Temple's inequality for hard-core bosons on a graph of seven sites and eight bonds

The bonds ⟨ij⟩ are 1–2, 2–3, 2–4, 2–5, 2–6, 2–7, 4–5, 6–7. N bosons, at most one to a site, have H = Σ [V nᵢnⱼ − t(bᵢ†bⱼ + bⱼ†bᵢ)]. Enclose the lowest eigenvalue E₀ for
  (a) N = 2; t = 1 on 1–2, 2–3 and 2 elsewhere; V = 6 on 1–2, 2–3 and 3 elsewhere
  (b) N = 2; t = 3 on 4–5, 6–7 and 1 elsewhere; V = 3 on 1–2, 2–3, −4 on 4–5, 6–7 and 6 elsewhere
  (c) N = 2; t = 1; V = −1

Bounds on energies and overlaps are rounded outwards (lower ones down, upper ones up). Percentages come from the rounded numbers as printed.

(a) No off-diagonal element is positive, so by Perron–Frobenius some ground state is nonnegative and has every symmetry. Up to the site permutations (4 6 5 7), (1 3) and (4 5), the amplitudes (with their weights) are ψ₁ on 1100000 (2), ψ₂ on 1010000 (1), ψ₃ on 1001000 (8), ψ₄ on 0101000 (4), ψ₅ on 0001100 (2), ψ₆ on 0001010 (4). The weight w counts the configurations that share an amplitude. H is symmetric for the squared norm Σ wψ², and ⟨H⟩ = Σ wψ(Hψ)/Σ wψ². On the amplitudes, H acts as
  (Hψ)₁ = 6ψ₁ − ψ₂ − 8ψ₃
  (Hψ)₂ = −2ψ₁
  (Hψ)₃ = −2ψ₁ − 2ψ₃ − ψ₄
  (Hψ)₄ = −2ψ₃ + ψ₄ − 2ψ₅ − 4ψ₆
  (Hψ)₅ = −4ψ₄ + 3ψ₅
  (Hψ)₆ = −4ψ₄ − 4ψ₆

Delete row and column 4. What is left maps (1, 1, 1, 1, 1) to (−3, −2, −4, 3, −4), so none of its levels is below the smallest entry-by-entry ratio of the second vector to the first (Barta). By interlacing, the second level of these equations is at least β = −4. Then ⟨(H − E₀)(H − β)⟩ ≥ 0 gives E₀ ≥ ⟨H⟩ − σ²/(β − ⟨H⟩), for a state of variance σ² with ⟨H⟩ < β (Temple), while E₀ ≤ ⟨H⟩.

ψ = (1, 0, 1, 3, 1, 4) has Hψ = (−2, −2, −7, −17, −9, −28), and
  ⟨ψ|ψ⟩ = 2 + 8 + 36 + 2 + 64 = 112
  ⟨ψ|Hψ⟩ = −4 − 56 − 204 − 18 − 448 = −730
  ⟨Hψ|Hψ⟩ = 8 + 4 + 392 + 1156 + 162 + 3136 = 4858
So ⟨H⟩ = −730/112 = −365/56 ≤ −6.5178 and σ² = 4858/112 − (730/112)² ≈ 0.8925. In terms of the three sums, Temple's bound is (β⟨ψ|Hψ⟩ − ⟨Hψ|Hψ⟩)/(β⟨ψ|ψ⟩ − ⟨ψ|Hψ⟩), so E₀ ≥ [−4·(−730) − 4858]/[−4·112 + 730] = −323/47 ≥ −6.8724.

ψ = (2, 1, 3, 10, 4, 15) has Hψ = (−13, −4, −20, −64, −28, −100), and
  ⟨ψ|ψ⟩ = 8 + 1 + 72 + 400 + 32 + 900 = 1413
  ⟨ψ|Hψ⟩ = −52 − 4 − 480 − 2560 − 224 − 6000 = −9320
  ⟨Hψ|Hψ⟩ = 338 + 16 + 3200 + 16384 + 1568 + 40000 = 61506
So ⟨H⟩ = −9320/1413 ≤ −6.5958 and σ² = 61506/1413 − (9320/1413)² ≈ 0.0228. Then E₀ ≥ [−4·(−9320) − 61506]/[−4·1413 + 9320] ≥ −6.6047. This state's squared overlap with the ground state is at least (β − ⟨H⟩)/(β − E₀) (Eckart), and so by the lower bound at least 0.996.

Hence −6.6047 ≤ E₀ ≤ −6.5958, a gap of 0.13% of the trial energy's depth below the best unsymmetrized configuration (at 0). Numerically (uncertified) E₀ ≈ −6.59821, so the lower bound has 73% of the slack.

(b) Now
  (Hψ)₁ = 3ψ₁ − ψ₂ − 4ψ₃
  (Hψ)₂ = −2ψ₁
  (Hψ)₃ = −ψ₁ − 3ψ₃ − ψ₄
  (Hψ)₄ = −2ψ₃ + 3ψ₄ − ψ₅ − 2ψ₆
  (Hψ)₅ = −2ψ₄ − 4ψ₅
  (Hψ)₆ = −2ψ₄ − 6ψ₆

Delete row and column 6. What is left maps (2, 1, 2, 1, 3) to (−3, −4, −9, −4, −14), so β = −14/3.

ψ = (0, 0, 0, 1, 1, 4) has Hψ = (0, 0, −1, −6, −6, −26), and
  ⟨ψ|ψ⟩ = 4 + 2 + 64 = 70
  ⟨ψ|Hψ⟩ = −24 − 12 − 416 = −452
  ⟨Hψ|Hψ⟩ = 8 + 144 + 72 + 2704 = 2928
So ⟨H⟩ = −452/70 = −226/35 ≤ −6.4571 and σ² = 2928/70 − (452/70)² ≈ 0.1339. Then E₀ ≥ [−(14/3)·(−452) − 2928]/[−(14/3)·70 + 452] = −307/47 ≥ −6.5320.

ψ = (0, 0, 1, 3, 2, 12) has Hψ = (−4, 0, −6, −19, −14, −78), and
  ⟨ψ|ψ⟩ = 8 + 36 + 8 + 576 = 628
  ⟨ψ|Hψ⟩ = −48 − 228 − 56 − 3744 = −4076
  ⟨Hψ|Hψ⟩ = 32 + 288 + 1444 + 392 + 24336 = 26492
So ⟨H⟩ = −4076/628 = −1019/157 ≤ −6.4904 and σ² = 26492/628 − (4076/628)² ≈ 0.0588. Then E₀ ≥ [−(14/3)·(−4076) − 26492]/[−(14/3)·628 + 4076] = −5603/859 ≥ −6.5228. This state's squared overlap with the ground state is at least 0.982.

Hence −6.5228 ≤ E₀ ≤ −6.4904, a gap of 1.3% of the trial energy's depth below the best unsymmetrized configuration (at −4). Numerically E₀ ≈ −6.4973, so the lower bound has 79% of the slack.

(c) Now
  (Hψ)₁ = −ψ₁ − ψ₂ − 4ψ₃
  (Hψ)₂ = −2ψ₁
  (Hψ)₃ = −ψ₁ − ψ₃ − ψ₄
  (Hψ)₄ = −2ψ₃ − 2ψ₄ − ψ₅ − 2ψ₆
  (Hψ)₅ = −2ψ₄ − ψ₅
  (Hψ)₆ = −2ψ₄ − 2ψ₆

Delete row and column 4. What is left maps (5, 3, 2, 1, 1) to (−16, −10, −7, −1, −2), so β = −7/2.

ψ = (2, 1, 2, 4, 2, 3) has Hψ = (−11, −4, −8, −20, −10, −14), and
  ⟨ψ|ψ⟩ = 8 + 1 + 32 + 64 + 8 + 36 = 149
  ⟨ψ|Hψ⟩ = −44 − 4 − 128 − 320 − 40 − 168 = −704
  ⟨Hψ|Hψ⟩ = 242 + 16 + 512 + 1600 + 200 + 784 = 3354
So ⟨H⟩ = −704/149 ≤ −4.7248 and σ² = 3354/149 − (704/149)² ≈ 0.1860. Then E₀ ≥ [−(7/2)·(−704) − 3354]/[−(7/2)·149 + 704] = −356/73 ≥ −4.8768.

ψ = (7, 3, 6, 15, 8, 11) has Hψ = (−34, −14, −28, −72, −38, −52), and
  ⟨ψ|ψ⟩ = 98 + 9 + 288 + 900 + 128 + 484 = 1907
  ⟨ψ|Hψ⟩ = −476 − 42 − 1344 − 4320 − 608 − 2288 = −9078
  ⟨Hψ|Hψ⟩ = 2312 + 196 + 6272 + 20736 + 2888 + 10816 = 43220
So ⟨H⟩ = −9078/1907 ≤ −4.7603 and σ² = 43220/1907 − (9078/1907)² ≈ 0.0029. Then E₀ ≥ [−(7/2)·(−9078) − 43220]/[−(7/2)·1907 + 9078] ≥ −4.7627. This state's squared overlap with the ground state is at least 0.998.

Hence −4.7627 ≤ E₀ ≤ −4.7603, a gap of 0.064% of the trial energy's depth below the best unsymmetrized configuration (at −1). Numerically E₀ ≈ −4.76083, so the lower bound has 78% of the slack.